Building the Kantorovich potential of four electrons on 9 sites of a honeycomb lattice

A finite lattice model has four electrons, at most one per site. Along two unit vectors at 60°, the sites are A (1,0), B (2,0), C (4,0), D (5,0), E (2,1), F (3,1), G (0,2), H (1,2), J (4,2):

  A B   C D
     E F
  G H     J

The Coulomb pair energy 60/r is rounded to w = 60, 35, 30, 23, 20, 17, 15, 14 at squared distances r² = 1, 3, 4, 7, 9, 12, 16, 19. The mean occupations are ρ = A 0.9, B 0.8, C 0.4, D 0.3, E 0.4, F 0.3, G 0.5, H 0.3, J 0.1. A plan is a mixture of configurations (lists of occupied sites) with these means, and V is the least mean repulsion of any plan. No quantum state with these occupations has less.

The pair energies are
   B  C  D  E  F  G  H  J
A 60 20 15 35 23 35 30 14
B    30 20 60 35 30 35 17
C       60 35 60 17 23 30
D          23 35 14 17 35
E             60 35 60 23
F                23 35 35
G                   60 15
H                      20

Given any potential u on the sites, call a configuration's repulsion minus its sum of u its net energy. If c is the lowest of the 126 net energies, averaging gives V ≥ c + Σ u_i ρ_i. Start from the Fermi–Amaldi potential, 3/4 of Σ_{j≠i} w_ij ρ_j, rounded: u = A 82, B 100, C 83, D 67, E 117, F 100, G 80, H 102, J 61. The lowest is ADFH, with c = 155 − 82 − 67 − 100 − 102 = −196, so V ≥ −196 + 360.6 = 164.6.

If every lowest configuration has at most k electrons in a set S, but ρ(S) > k, raising u on S by δ gains δ(ρ(S) − k), until a fuller configuration ties. Each step scans many sets for an S with a large gain. It lists the configurations that are lowest, then one that ties with them soonest and its present net energy.
1. S = AB has ρ = 1.7 but gets 1 from ADFH. ABDH has 2 there, at 177 − 82 − 100 − 67 − 102 = −174, so δ = 22. Now u = (104, 122, 83, 67, 117, 100, 80, 102, 61), c = −218, V ≥ 180.
2. S = ABCEFGJ has ρ = 3.4 but gets 2 from ABDH, ADFH. ABCH has 3 there, at 198 − 104 − 122 − 83 − 102 = −213, so δ = 5. Now u = (109, 127, 88, 67, 122, 105, 85, 102, 66), c = −228, V ≥ 187.
3. S = BE has ρ = 1.2 but gets at most 1 from ABCH, ABDH, ABHJ, ACEJ, ACHJ, ADFH, BCHJ, BFGJ. BEGJ has 2 there, at 180 − 127 − 122 − 85 − 66 = −220, so δ = 8. Now u = (109, 135, 88, 67, 130, 105, 85, 102, 66), c = −236, V ≥ 188.6.
4. S = ABG has ρ = 2.2 but gets at most 2 from ABCH, ABDH, ABHJ, ACEJ, BCHJ, BEGJ, BFGJ. ABFG has 3 there, at 206 − 109 − 135 − 105 − 85 = −228, so δ = 8. Now u = (117, 143, 88, 67, 130, 105, 93, 102, 66), c = −252, V ≥ 190.2.
5. S = ABCDEFJ has ρ = 3.2 but gets 3 from ABCH, ABDH, ABFG, ABHJ, BEGJ, BFGJ. ABEJ has 4 there, at 209 − 117 − 143 − 130 − 66 = −247, so δ = 5. Now u = (122, 148, 93, 72, 135, 110, 93, 102, 71), c = −267, V ≥ 191.2.
6. S = CDEF has ρ = 1.4 but gets at most 1 from ABCH, ABDH, ABEJ, ABFG, ABFJ, ABHJ, BEGJ, BFGJ. ACEG has 2 there, at 177 − 122 − 93 − 135 − 93 = −266, so δ = 1. Now u = (122, 148, 94, 73, 136, 111, 93, 102, 71), c = −268, V ≥ 191.6.
7. S = ABCDEF has ρ = 3.1 but gets at most 3 from ABCH, ABDH, ABEJ, ABFG, ABFJ, ACEG, BDEG, BDFG, BEGJ, BFGJ. ABDE has 4 there, at 213 − 122 − 148 − 73 − 136 = −266, so δ = 2. Now u = (124, 150, 96, 75, 138, 113, 93, 102, 71), c = −274, V ≥ 191.8.

The lowest configurations can now be mixed into ρ, and such a plan attains the bound:
probability | configuration | repulsion | sum of u
0.2 | ABCH | 60 + 20 + 30 + 30 + 35 + 23 = 198 | 472
0.2 | ABFG | 60 + 23 + 35 + 35 + 30 + 23 = 206 | 480
0.2 | ACEG | 20 + 35 + 35 + 35 + 17 + 35 = 177 | 451
0.1 | ABDF | 60 + 15 + 23 + 20 + 35 + 35 = 188 | 462
0.1 | ABDH | 60 + 15 + 30 + 20 + 35 + 17 = 177 | 451
0.1 | ABEJ | 60 + 35 + 14 + 60 + 17 + 23 = 209 | 483
0.1 | BDEG | 20 + 60 + 30 + 23 + 14 + 35 = 182 | 456
Hence V = 0.2·198 + 0.2·206 + 0.2·177 + 0.1·188 + 0.1·177 + 0.1·209 + 0.1·182 = 191.8, which is 48.6 below the mean field, Σ_{i<j} w_ij ρ_i ρ_j = 240.4. Relative to that 48.6, the gap was 56% initially, 9.9% after step 2, 3.3% after step 4 and 0.41% after step 6.

An error in the potential leaves the bound valid, at this price:
change | a lowest configuration | change in c | change in Σ u_i ρ_i | loss
u_A + 5 | ABCH | −5 | 4.5 | 0.5
u_A − 5 | BDEG | 0 | −4.5 | 4.5
u_G + 5 | ABFG | −5 | 2.5 | 2.5
u_G − 5 | ABCH | 0 | −2.5 | 2.5
u_E + 5 | ABDE | −5 | 2 | 3
u_E − 5 | ABCH | 0 | −2 | 2
u_F + 5 | ABDF | −5 | 1.5 | 3.5
u_F − 5 | ABCH | 0 | −1.5 | 1.5